Exactly solvable pieces for the spin-3/2 Heisenberg model on the ruby lattice, J = (1, 1)

Spins 3/2 sit on the infinite ruby lattice (3.4.6.4). Its 2D cell has six sites (A1 to A6), and A4(0,1) is A4 shifted by (0,1) cells. Each cell's twelve bonds form two symmetry classes:
class 1, J₁ = 1: A1–A3, A1–A6, A2–A4, A2–A5, A3–A6, A4–A5 (making triangles)
class 2, J₂ = 1: A1–A2, A1–A4(0,1), A2–A3(−1,0), A3–A5(0,1), A4–A6(−1,0), A5–A6 (making hexagons)
H = Σ J Sᵢ·Sⱼ counts each bond once, with ħ = 1. Bound the ground-state energy per site, e.

Decimal bounds are rounded outwards (lower ones down, upper ones up). Gaps and percentages come from the printed numbers.

Let cₖ be the mean of ⟨S·S⟩ over class k. The classes have 1 and 1 bonds per site, so e = c₁ + c₂. An operator inequality on a small piece, averaged over its symmetry copies, constrains c₁ and c₂ in any state. Minimizing e under such constraints gives a lower bound. A piece's sites are numbered as listed, and a sum of spins shares its letter with its quantum number.

Single bonds allow −15/4 ≤ c₁, c₂ ≤ 9/4, so e ≥ −15/2, with the optimum c = (−15/4, −15/4).

Stars.
(a) On the four-arm star {A1, A2, A3, A6, A4(0,1)}, K = S₂+S₃+S₄+S₅ and T = S₁+K give S₁·K = (1/2)T(T+1) − (1/2)K(K+1) − 15/8, with minimum −21/2 at (K, T) = (6, 9/2) (next −9 at (5, 7/2), then −15/2 at (4, 5/2)). Its bonds 1–3, 1–4 (class 1) and 1–2, 1–5 (class 2) give 2c₁ + 2c₂ ≥ −21/2, which the last optimum's −15 violates.
By (a), e = (1/2)(2c₁ + 2c₂) ≥ −21/4, now at c = (−9/4, −3).

Simplices.
(b) On the triangle {A1, A3, A6}, T = S₁+S₂+S₃ gives S₁·S₂ + S₁·S₃ + S₂·S₃ = (1/2)T(T+1) − 45/8, with minimum −21/4 at T = 1/2 (next −15/4 at 3/2, then −5/4 at 5/2). Its three bonds of class 1 give 3c₁ ≥ −21/4, which the last optimum's −27/4 violates.
The new optimum also rests on a piece of an earlier kind.
(c) On the two-arm star {A1, A2, A4(0,1)}, K = S₂+S₃ and T = S₁+K give S₁·K = (1/2)T(T+1) − (1/2)K(K+1) − 15/8, with minimum −6 at (K, T) = (3, 3/2) (next −9/2 at (2, 1/2), then −7/2 at (3, 5/2)). Its two bonds of class 2 give 2c₂ ≥ −6, which the last optimum's −6 just meets.
By (c) and (b), e = (1/2)(2c₂) + (1/3)(3c₁) ≥ −3 − 7/4 = −19/4, now at c = (−7/4, −3).

Complete multipartite pieces.
(d) On the square {A1, A5, A2, A6} (opposite corners first), K = S₁+S₂, L = S₃+S₄ and T = K+L give K·L = (1/2)T(T+1) − (1/2)L(L+1) − (1/2)K(K+1), with minimum −12 at (K, L, T) = (3, 3, 0) (next −11 at (3, 3, 1)). Its bonds 1–4, 2–3 (class 1) and 1–3, 2–4 (class 2) give 2c₁ + 2c₂ ≥ −12, which the last optimum's −19/2 satisfies.
They gain nothing, as c = (−7/4, −3) still satisfies the one inequality kept for these pieces.

Pieces with weighted inner bonds.
(e) On the 5-site piece {A1, A2, A4(0,1), A3, A6}, K = S₄+S₅, L = S₂+S₃+K and T = S₁+L give 4S₁·L + 3S₄·S₅ = 2T(T+1) − 2L(L+1) + (3/2)K(K+1) − 75/4, with minimum −153/4 at (K, L, T) = (1, 4, 5/2) and (2, 5, 7/2) (next −141/4 at (0, 3, 3/2) and (3, 6, 9/2)). Its bonds 1–4, 1–5, 4–5 (class 1) and 1–2, 1–3 (class 2), counted with their weights, give 11c₁ + 8c₂ ≥ −153/4, which the last optimum's −173/4 violates.
By (c) and (e), e = (3/22)(2c₂) + (1/11)(11c₁ + 8c₂) ≥ −9/11 − 153/44 = −189/44, now at c = (−57/44, −3).

Trial states give upper bounds.
Point the spins in a plane, with A1 at 0°, A2 at 180°, A3 at 120°, A4 at 300°, A5 at 60°, A6 at 240°, and turn them by 120° and 240° per cell along the two axes. Then c₁ = (9/4)cos 120° and c₂ = (9/4)cos 180°, so e ≤ −27/8 = −3.375.
Put A2 and A6 down and A1, A3, A4 and A5 up, reversing with each step along the second axis. Then 4 of 6 and 6 of 6 bonds are antiparallel, so c = (−3/4, −9/4) and e ≤ −3.
On each antiparallel bond, with i up and j down, now apply exp(−2iθ SˣᵢSʸⱼ), and write s = sin θ, u = cos θ. These gates commute, and a partner of spin S shortens a site's mean spin by u^(2S). Summing 2S over a site's partners gives m = 9 (A1, A3, A4, A5) and 12 (A2, A6). With g = uᵐ⁻¹, a gated bond's ⟨S·S⟩ is multiplied by gᵢgⱼ + s(gᵢ + gⱼ), and any other's by u^(2S) for each partner that its ends don't share:
  c₁ = (3/4)u¹² − (3/2)u¹⁹ − (3/2)su⁸ − (3/2)su¹¹
  c₂ = −(3/4)u¹⁶ − (3/2)u¹⁹ − 3su⁸ − (3/2)su¹¹
At s = 0.12, c ≈ (−0.95548, −2.48065) and e ≤ −3.4361.

Each row keeps the pieces above it, except in the last column. Gaps run from the exact fractions above to the −3.4361 of the gated state, relative to its magnitude.
pieces added | inequalities kept for these pieces (the strongest for each left side) | e ≥ | gap | e ≥ from these and single bonds
single bonds | 4 | −7.5000 | 118% | −7.5000
stars | 5 | −5.2500 | 53% | −5.2500
simplices | 1 | −4.7500 | 38% | −5.5000
complete multipartite pieces | 1 | −4.7500 | 38% | −6.0000
pieces with weighted inner bonds | 14 | −4.2955 | 25% | −4.5000
The last column also rests on:
  for simplices, e = c₂ + (1/3)(3c₁) ≥ −15/4 − 7/4 = −11/2
  for complete multipartite pieces, e = (1/2)(2c₁ + 2c₂) ≥ −6
  for pieces with weighted inner bonds, e = (3/11)c₂ + (1/11)(11c₁ + 8c₂) ≥ −45/44 − 153/44 = −9/2
Of the inequalities kept in all rows together, 16 aren't printed above, as no bound in the table needs them.

So −4.2955 ≤ e ≤ −3.4361. The gated state leaves slack 1.0387 in (c) and 7.8945 in (e). Multiplied by 3/22 and 1/11, that is 16% and 84% of the gap of 0.8594. With e ≤ −3.4361, the inequalities above force −1.750 ≤ c₁ ≤ −0.436; −3.000 ≤ c₂ ≤ −1.686.

Varying J₂ alone needs no new inequality. The bound is then a broken line:
J₂ | optimal c | e ≥
0 to 8/11 | (−7/4, −19/8) | −7/4 − (19/8)J₂
8/11 to 2 | (−57/44, −3) | −57/44 − 3J₂